SU(2) electrons at fillings 1/3, 3/5 and 11/10 of bilayer graphene's N = 2 Landau level, near a weaker dielectric

Electrons with two degenerate flavours on the infinite plane are confined to bilayer graphene's N = 2 Landau level, with ν particles per flux quantum. Lengths are in magnetic lengths ℓ, and energies in e²/ℓ. A half-space with 0.25 times the host's permittivity begins at distance 1, which gives each unit charge an image 0.6. The pair potential is v(r) = 1/r + 0.6/√(r² + 4), with transform v̂(k) = 2π(1 + 0.6 exp(−2k))/k. The level's form factor is F = 1 − (1/2)x + (1/16)x², with x = k². We bound ε, the least interaction energy per particle less the uniform mean field, over all flavour states, in this projected model.

Bounds are rounded outwards: lower ones and their terms down, and upper ones (the trial states' energies) up. Gaps and percentages come from the printed numbers.

The guiding centres Rⱼ have a structure factor s = ⟨|Σⱼ exp(ik·Rⱼ)|²⟩/N ≥ 0, averaged over angles and without the mean density's peak. Write x = k² and [f] = ∫s f exp(−x/2) dx. A particle has on average aₘ = 2ν − 2(−1)ᵐ + [Lₘ] ≥ 0 partners of relative angular momentum m, with Laguerre's Lₘ(x). Swapping a pair's flavours gives −(−1)ᵐ, so the SU(2) generators' structure factor, also nonnegative, has moments [Lₘ]′ = 3 − (3/2)aₘ for even m and −3 + (1/2)aₘ for odd m. Pairs of holes can't be negative in number either, so aₘ ≥ 12 − 12/ν for odd m and 4 − 4/ν for even m. With U = (1 − (1/2)x + (1/16)x²)² v̂/(4π), ε = ε₀ + [U]/2, where ε₀ = −½∫U exp(−x/2) dx = −0.47839, rounded down. Since s ≥ 0, any W ≤ U has [W] ≤ [U], and any Y ≥ 0 has [Y] ≥ 0. A certificate is a W whose moment the constraints bound from below. Interval arithmetic proves each inequality for all x > 0.

ν = 1/3.
W = 0.09675L₀ + 0.0501L₁ + 0.0315L₂ + 0.0116L₄ + 0.0009L₅ = 0.19085 − 0.164x + 0.1101x²/2 − 0.0554x³/6 + 0.0161x⁴/24 − 0.0009x⁵/120 ≤ U
Y = 0.0001L₀ ≥ 0

x | 0.5 | 1 | 2.4 | 2.6 | 4 | 7.8 | 9.4 | 15
U | 0.4750 | 0.1710 | 0.0085 | 0.0048 | 0 | 0.1461 | 0.5424 | 7.385
W | 0.1215 | 0.0733 | 0.0084 | 0.0041 | −0.0112 | 0.1458 | 0.5315 | 7.220
Y | 0.0001 | 0.0001 | 0.0001 | 0.0001 | 0.0001 | 0.0001 | 0.0001 | 0.0001

So [W] − [Y]′ = 0.1774 − 0.3817ν + 0.0969a₀ + 0.0501a₁ + 0.0315a₂ + 0.0116a₄ + 0.0009a₅, and ε ≥ −0.4784 + 0.0250 = −0.4534.

ν = 3/5.
W = −0.00003L₀ + 0.001925L₂ − 0.000005L₃ + 0.00176L₄ + 0.00204L₆ + 0.0007L₇ = 0.00639 − 0.028015x + 0.05777x²/2 − 0.072335x³/6 + 0.05686x⁴/24 − 0.02694x⁵/120 + 0.00694x⁶/720 − 0.0007x⁷/5040 ≤ U
Y = 0.00002L₀ + 0.00001L₂ − 0.00001L₃ = 0.00002 + 0.00001x − 0.00002x²/2 + 0.00001x³/6 ≥ 0

x | 0.5 | 1 | 2.4 | 3.2 | 5.4 | 6.4 | 10 | 15
U | 0.4750 | 0.1710 | 0.0085 | 0.0005 | 0.0032 | 0.0257 | 0.8013 | 7.385
W | −0.0018 | −0.0026 | 0.0014 | 0.0004 | 0.0031 | 0.0154 | 0.0506 | 0.9187
Y | 0.00002 | 0.00002 | 9×10⁻⁶ | 4×10⁻⁶ | 0.00004 | 0.0001 | 0.0008 | 0.0035

So [W] − [Y]′ = 0.00988 − 0.01278ν + 0.00194a₂ + 0.00176a₄ + 0.00204a₆ + 0.0007a₇, and ε ≥ −0.4784 + 0.0011 = −0.4773.

ν = 11/10. No short certificate was found that gains much.

Upper bounds come from Hartree–Fock states with full flavours and one partly filled. Uniform occupation f of a flavour gives its particles fε₀.

State | ν = 1/3 | ν = 3/5 | ν = 11/10
uniform occupation | −0.159 | −0.287 | −0.4392
stripes | −0.377 (period 4.7) | −0.420 (period 4.5) | −0.4589 (period 6.9)
triangular Wigner crystal | −0.410 | −0.436 (of holes) | −0.4637
triangular crystal of 2-particle bubbles | −0.379 | −0.425 (of holes) | −0.4493
triangular crystal of 3-particle bubbles | −0.332 | −0.405 (of holes) | –
triangular crystal of 4-particle bubbles | −0.281 | −0.381 (of holes) | –

Optimized lower bounds follow, first from the pair constraints up to a given m, and last with one group of them left out.

Constraints | ν = 1/3 | ν = 3/5 | ν = 11/10 | Time
s ≥ 0 alone | −0.479 | −0.479 | −0.4784 | –
m ≤ 1 | −0.478 | −0.479 | −0.4784 | 0.04 s
m ≤ 3 | −0.466 | −0.479 | −0.4784 | 0.09 s
m ≤ 5 | −0.453 | −0.479 | −0.4784 | 0.07 s
m ≤ 7 | −0.453 | −0.478 | −0.4784 | 0.1 s
m ≤ 11 | −0.453 | −0.478 | −0.4783 | 0.1 s
m ≤ 15 | −0.452 | −0.478 | −0.4783 | 0.2 s
m ≤ 19 | −0.452 | −0.478 | −0.4783 | 0.3 s
m ≤ 19 without aₘ ≥ 0 | −0.479 | −0.479 | −0.4783 | –
m ≤ 19 without the flavour channel | −0.453 | −0.478 | −0.4783 | –
m ≤ 19 without hole pairs | – | – | −0.4784 | –

With gaps relative to the best trial energy:
At ν = 1/3, −0.452 ≤ ε ≤ −0.410 (10%); at maximal polarization, the pair constraints of the one partly filled flavour give ε ≥ −0.451.
At ν = 3/5, −0.4773 ≤ ε ≤ −0.436 (9.5%); at maximal polarization, the pair constraints of the one partly filled flavour give ε ≥ −0.469.
At ν = 11/10, −0.4783 ≤ ε ≤ −0.4637 (3.1%); at maximal polarization, the pair constraints of the one partly filled flavour give ε ≥ −0.4645.

The first amplitudes at the relaxations' optima are uncertified, and 0 means under 0.0005. They're left out for ν = 11/10.

m | 0 | 1 | 2 | 3 | 4 | 5 | 6 | 7
pseudopotential Vₘ | 0.807 | 0.644 | 0.541 | 0.444 | 0.405 | 0.355 | 0.324 | 0.300
ν = 1/3: aₘ with pair constraints | 0 | 0 | 0 | 1.24 | 0 | 0.18 | 4.11 | 1.35
in the best trial state | 0 | 0.28 | 0 | 1.40 | 0 | 2.08 | 0 | 1.52
ν = 3/5: aₘ with pair constraints | 0.28 | 0.34 | 0 | 4.79 | 0 | 2.41 | 0 | 0
in the best trial state | 0 | 1.72 | 0 | 2.67 | 0 | 2.74 | 0 | 2.19